Cutting an acyclic C₁₄H₁₆ dication into fragments: lower bounds in the extended Hubbard model

The neutral parent is C₁₄H₁₆, with the SMILES [CH2]C([CH2])=CC=CC(C=C)=CC(=C)C=C. Its 14 carbons, numbered in that order, have one π orbital each, and the 13 bonds are 1–2–3, 4–5–6–7–8–9, 10–11–12, 13–14, 2–4, 7–10 and 11–13. The Hamiltonian is H = −t Σ hᵢⱼ + U Σ nᵢ↑nᵢ↓ + V Σ (nᵢ − 1)(nⱼ − 1), where hᵢⱼ = Σσ (c†ᵢσ cⱼσ + h.c.) hops along a bond. Here t = 1, U = 12 and V = 1.5 on the bonds, so energies are in units of t.

We bound E₀, the lowest energy of this finite lattice model with 12 π electrons, using interacting pieces of at most five atoms.

Bounds are rounded outwards (lower ones down, upper ones up, after a tiny safety margin that can shift even round values). Gaps and percentages come from the printed numbers.

From above, the best determinant found, with Sᶻ = 1, gives −4.780 and a matrix-product state of bond dimension 200 gives E₀ ≤ −6.512, with a hopping energy of −8.82. For a lower bound, put xᵢ = nᵢ − 1 and qᵢ = xᵢ²/2. Since Σxᵢ = −2, the on-site terms equal 12Σqᵢ − 12, and any multiple μ(Σxᵢ + 2) can be subtracted. If H is cut into pieces, E₀ is at least the sum of their lowest eigenvalues, each taken over all electron numbers N and spins S (Anderson's bound).

Start with the bonds. Each term is shared equally among those of the 13 pieces that contain it. Here μ = −5.4, which leaves a constant of −1.2. Like pieces share a row.

piece | how many | N, S | energy ≥
−h₁₂ + 12q₁ + 4q₂ + 5.4x₁ + 1.8x₂ + 1.5x₁x₂ | 3 | 2, 0 | −0.735
−h₂₄ + 4q₂ + 6q₄ + 1.8x₂ + 2.7x₄ + 1.5x₂x₄ | 6 | 2, 0 | −0.940
−h₄₅ + 6(q₄ + q₅) + 2.7(x₄ + x₅) + 1.5x₄x₅ | 2 | 2, 0 | −0.761
−h₈₉ + 6q₈ + 12q₉ + 2.7x₈ + 5.4x₉ + 1.5x₈x₉ | 2 | 1, 1/2 | −0.562

So E₀ ≥ −1.2 − 3×0.735 − 6×0.940 − 2×0.761 − 2×0.562 = −11.691. The pieces' ground states disagree: ⟨q₈⟩ is 0.093 in {7, 8} but 0.287 in {8, 9} (the symmetry-averaged trial state has 0.064). Moving a little of a term to the piece where it contributes the higher energy raises the sum.

The next table tunes the shares, then adds a free-electron piece that spans the whole graph (its minimum is −Σ|one-electron levels|), and then lets overlapping pieces trade terms Sᵢ·Sⱼ, xᵢxⱼ and longer hops that cancel in the sum. Each entry has its own tuned μ. A piece that lies inside a larger one is dropped.

pieces | how many | atoms in each | equal | tuned | free piece | trades | gap/hopping energy | seconds
bonds | 13 | 2 | −11.655 | −11.386 | −10.925 | −10.925 | 50% | 2.1
stars (an atom and its neighbours) | 9 | 3–4 | −8.444 | −7.447 | −7.447 | −7.440 | 11% | 5.9
connected triples | 15 | 3 | −9.202 | −8.260 | −8.260 | −8.246 | 20% | 6.0
connected sets of four | 17 | 4 | −8.477 | −7.312 | −7.312 | −7.242 | 8.3% | 17
bonds with all their neighbours | 8 | 4–5 | −8.161 | −7.041 | −7.041 | −6.965 | 5.1% | 17

For the bonds with all their neighbours, the three steps remove 68%, 0% and 5% of the equal shares' gap.

Here is a whole certificate on the bonds with all their neighbours, with the shares from the column “tuned” rounded. Here μ = −4.57, which leaves a constant of −2.86. A piece's slack is its mean in the trial state less its bound.

piece | copies | N, S | energy ≥ | slack
−(h₁₂ + h₂₃ + h₂₄) − 0.5h₄₅ + 12(q₁ + q₂ + q₃) + 8.49q₄ + 2.3q₅ + 4.57(x₁ + x₂ + x₃) + 3.16x₄ + 0.76x₅ + 1.5(x₁x₂ + x₂x₃ + x₂x₄) + 0.12x₄x₅ | 1 | 4, 1 | −0.974 | 0.051
0.03q₄ + 0.05q₅ + 0.02q₆ + 0.01(x₄ + x₆) + 0.02x₅ + 0.01(x₄x₅ + x₅x₆) | 1 | tie, 2 to 3 electrons | −0.001 | 0.004
−0.5h₄₅ − 0.85h₅₆ − 0.37h₆₇ + 3.48q₄ + 9.03q₅ + 7.39q₆ + 0.66q₇ + 1.4x₄ + 3.56x₅ + 2.82x₆ + 0.15x₇ + 1.37x₄x₅ + 1.5x₅x₆ − 0.43x₆x₇ | 1 | 3, 1/2 | −0.647 | 0.146
−0.15h₅₆ − 0.24h₆₇ − 0.13h₇₈ − 0.19h₇,₁₀ + 0.62q₅ + 2.44q₆ + 2.69q₇ + 0.41q₈ + 1.1q₁₀ + 0.23x₅ + 0.97x₆ + 1.09x₇ + 0.09x₈ + 0.42x₁₀ − 0.01x₅x₆ + 0.65x₆x₇ + 0.26x₇x₈ + 0.38x₇x₁₀ | 1 | 4, 1 | −0.280 | 0.074
−0.33h₆₇ − 0.82h₇₈ − 0.52h₇,₁₀ − h₈₉ + 1.89q₆ + 7.24q₇ + 11.43q₈ + 12q₉ + 2.95q₁₀ + 0.64x₆ + 2.77x₇ + 4.4x₈ + 4.57x₉ + 1.09x₁₀ + 1.19x₆x₇ + 1.17x₇x₈ + 0.94x₇x₁₀ + 1.5x₈x₉ | 1 | 5, 1/2 | −0.871 | 0.128
−0.06h₆₇ − 0.05(h₇₈ + h₁₀,₁₁) − 0.11h₇,₁₀ + 0.26q₆ + 1.07q₇ + 0.16q₈ + 1.15q₁₀ + 0.15q₁₁ + 0.13x₆ + 0.48x₇ + 0.08x₈ + 0.52x₁₀ + 0.09x₁₁ + 0.09x₆x₇ + 0.07(x₇x₈ + x₁₀x₁₁) + 0.27x₇x₁₀ | 1 | 3, 1/2 | −0.153 | 0.036
−0.18h₇,₁₀ − 0.29h₁₀,₁₁ − 0.31h₁₁,₁₂ − 0.14h₁₁,₁₃ + 0.34q₇ + 3.4q₁₀ + 3.3(q₁₁ + q₁₂) + 0.37q₁₃ + 0.08x₇ + 1.4x₁₀ + 1.33x₁₁ + 1.25x₁₂ + 0.07x₁₃ − 0.09x₇x₁₀ + 1.05x₁₀x₁₁ + 0.07x₁₁x₁₂ − 0.01x₁₁x₁₃ | 1 | 4, 0 | −0.325 | 0.050
−0.66h₁₀,₁₁ − 0.69h₁₁,₁₂ − 0.86h₁₁,₁₃ − h₁₃,₁₄ + 3.4q₁₀ + 8.55q₁₁ + 8.7q₁₂ + 11.63q₁₃ + 12q₁₄ + 1.14x₁₀ + 3.15x₁₁ + 3.32x₁₂ + 4.5x₁₃ + 4.57x₁₄ + 0.38x₁₀x₁₁ + 1.43x₁₁x₁₂ + 1.51x₁₁x₁₃ + 1.5x₁₃x₁₄ | 1 | 5, 1/2 | −0.946 | 0.056

So E₀ ≥ −2.86 − 0.974 − 0.001 − 0.647 − 0.280 − 0.871 − 0.153 − 0.325 − 0.946 = −7.057. The slacks add up to 0.545, which is this certificate's gap, and 27% of that lies in the piece on {4, 5, 6, 7}. The best entry in the table of all the cuts gives −6.965 ≤ E₀ ≤ −6.512.